Casimir inequalities for the spin-½ Heisenberg chain of linked isosceles triangles

Each cell n ∈ ℤ has spins aₙ, bₙ and cₙ of length ½ (ħ = 1), and

H = Σₙ [4 (aₙ·bₙ + bₙ·cₙ) + 3 aₙ·cₙ + 8 cₙ·aₙ₊₁].

Bound the ground-state energy per cell, e, in exact rationals by adding angular momenta.

Bounds and percentage ranges are rounded outwards (lower ends down, upper ends up), but a fraction's decimal after ≈ is rounded to the nearest. The gap and percentages come from the printed bounds.

Averaged over n, let x = ⟨aₙ·bₙ + bₙ·cₙ⟩/2, y = ⟨aₙ·cₙ⟩ and z = ⟨cₙ·aₙ₊₁⟩, so that e = 8x + 3y + 8z. A block here is two groups of spins, with one coupling inside each and one between them. The pairs in a group of total length A add up to [A(A + 1) − Σs(s + 1)]/2, and groups of lengths A ≥ B have a scalar product in [−B(A + 1), AB]. A block's lowest level, averaged over its images under the lattice's symmetries, is a linear inequality on the means, and a linear program combines these.

Single bonds give x ≥ −3/4, y ≥ −3/4 and z ≥ −3/4, so e ≥ −6 − 9/4 − 6 = −57/4 = −14.25.

Blocks of three spins:
- (a₁ + b₁ + c₁)² ≥ 3/4 (spin ½ or more) puts its three pairs' sum at or above (3/4 − 3×3/4)/2, so 2x + y ≥ −3/4 (the last optimum had −9/4).
- c₁·(b₁ + a₂) ≥ −½×(1 + 1), so x + z ≥ −1 (was −3/2).
Then e = 3(2x + y) + 2(x + z) + 6z ≥ −9/4 − 2 − 9/2 = −35/4 = −8.75. An optimal point is x = −1/4, y = −1/4, z = −3/4. Such blocks of four, five or six gain nothing in x, y and z alone.

Bring in the uncoupled p = ⟨aₙ·aₙ₊₁ + cₙ·cₙ₊₁⟩/2, which must cancel in the end:
- With a₂ + c₂ of length 0 or 1, 2 (a₂ + c₂)·(c₁ + b₂ + a₃) + 5 a₂·c₂ is at least 0 − 15/4 = −15/4 or −5 + 5/4 = −15/4, so 4x + 5y + 4z + 4p ≥ −15/4.
- With c₁ + a₂ of length 0 or 1, −2 a₁·(c₁ + a₂) + c₁·a₂ is at least 0 − 3/4 = −3/4 or −1 + 1/4 = −3/4, so −2y + z − 2p ≥ −3/4.
- a₁·a₂ ≤ ½×½, so p ≤ 1/4.
Then e = (14/11)(2x + y) + (15/11)(4x + 5y + 4z + 4p) + (28/11)(−2y + z − 2p) − (4/11)p ≥ −21/22 − 225/44 − 21/11 − 1/11 = −355/44 ≈ −8.0682. An optimal point is x = −3/11, y = −9/44, z = −29/44, p = 1/4.

Bring in the uncoupled q = ⟨bₙ·aₙ₊₁ + cₙ·bₙ₊₁⟩/2, which must cancel in the end:
- (b₁ + c₁ + a₂)² ≥ 3/4 (spin ½ or more) puts its three pairs' sum at or above (3/4 − 3×3/4)/2, so x + z + q ≥ −3/4.
- With a₁ + b₁ of length 0 or 1, −2 a₂·(a₁ + b₁) + a₁·b₁ is at least 0 − 3/4 = −3/4 or −1 + 1/4 = −3/4, so x − 2p − 2q ≥ −3/4.
Then e = (4x + 5y + 4z + 4p) + (x + z) + 2(x + z + q) + (x − 2p − 2q) + (−2y + z − 2p) ≥ −15/4 − 1 − 3/2 − 3/4 − 3/4 = −31/4 = −7.75. An optimal point is x = −1/3, y = 1/12, z = −2/3, p = −1/24, q = 1/4.

All two-group blocks of up to six among seven consecutive spins (ordered a₁, b₁, c₁, a₂, …), with 12 unknowns, give e ≥ −153/20 = −7.65 from 6 inequalities, a separate certificate that is not printed. The uncoupled p and q were picked with hindsight, by trying subsets of the means in this program's certificate.

From above, take products of blocks in which two groups at full length are coupled to their least total spin. The projection theorem gives the moments, and a bond between blocks has their product. Periods of 1, 2 and 3 cells were searched.
- Single spins, repeated every two cells: point a₁, c₁, b₂ up and b₁, a₂, c₂ down. Then x = −1/4, y = 1/4 and z = −1/4, so e ≤ −13/4 = −3.25.
- Pairs, repeated every cell: couple c₁ with a₂ to a singlet, so that ⟨c₁·a₂⟩ = −3/4; point b₁ up. Then x = 0, y = 0 and z = −3/4, so e ≤ −6.
- Up to five spins, repeated every two cells: couple b₁ + a₂ (spin 1) with c₁ + b₂ (spin 1) to a singlet, so that, for example, ⟨b₁·c₁⟩ = −1/2; couple c₂ with a₃ to a singlet, so that ⟨c₂·a₃⟩ = −3/4. Then x = (2×0 − 2×1/2)/4 = −1/4, y = 0 and z = (−1/2 − 3/4)/2 = −5/8, so e ≤ −7.

Numerically, weighted clusters of 13 spins certify e ≥ −7.256 (0.5 s for the best cluster tried), and a matrix-product state of bond dimension 32 certifies e ≤ −7.220 (2 s). The gap between the rational bounds −153/20 (from all two-group blocks) and −7 is 0.650, about 9.0% of |e| ≈ 7.220. By the numerical bounds, the rational lower bound's own error is 60 to 67% of that gap.

The matrix-product state has x = −0.2803, y = 0.0242, z = −0.6314, p = −0.0180 and q = 0.1700 (uncertified). Its excess over −31/4 is the sum of each inequality's slack times its multiplier:

inequality | slack | multiplier | product
4x + 5y + 4z + 4p ≥ −15/4 | 0.1522 | 1 | 0.1522
x + z ≥ −1 | 0.0883 | 1 | 0.0883
x + z + q ≥ −3/4 | 0.0083 | 2 | 0.0166
x − 2p − 2q ≥ −3/4 | 0.1657 | 1 | 0.1657
−2y + z − 2p ≥ −3/4 | 0.1062 | 1 | 0.1062

These products, from the rounded means, add up to 0.5290.

With coupling J on the z bonds, e = 8x + 3y + Jz. Keep to coupled pairs. Other blocks then matter too:
- b₁·(a₁ + c₁) ≥ −½×(1 + 1), so x ≥ −1/2.

J | optimal x, y, z | e ≥
0 to 2 | −1/2, 1/4, −1/2 | −13/4 − (1/2)J
2 to 16 | −1/4, −1/4, −3/4 | −11/4 − (3/4)J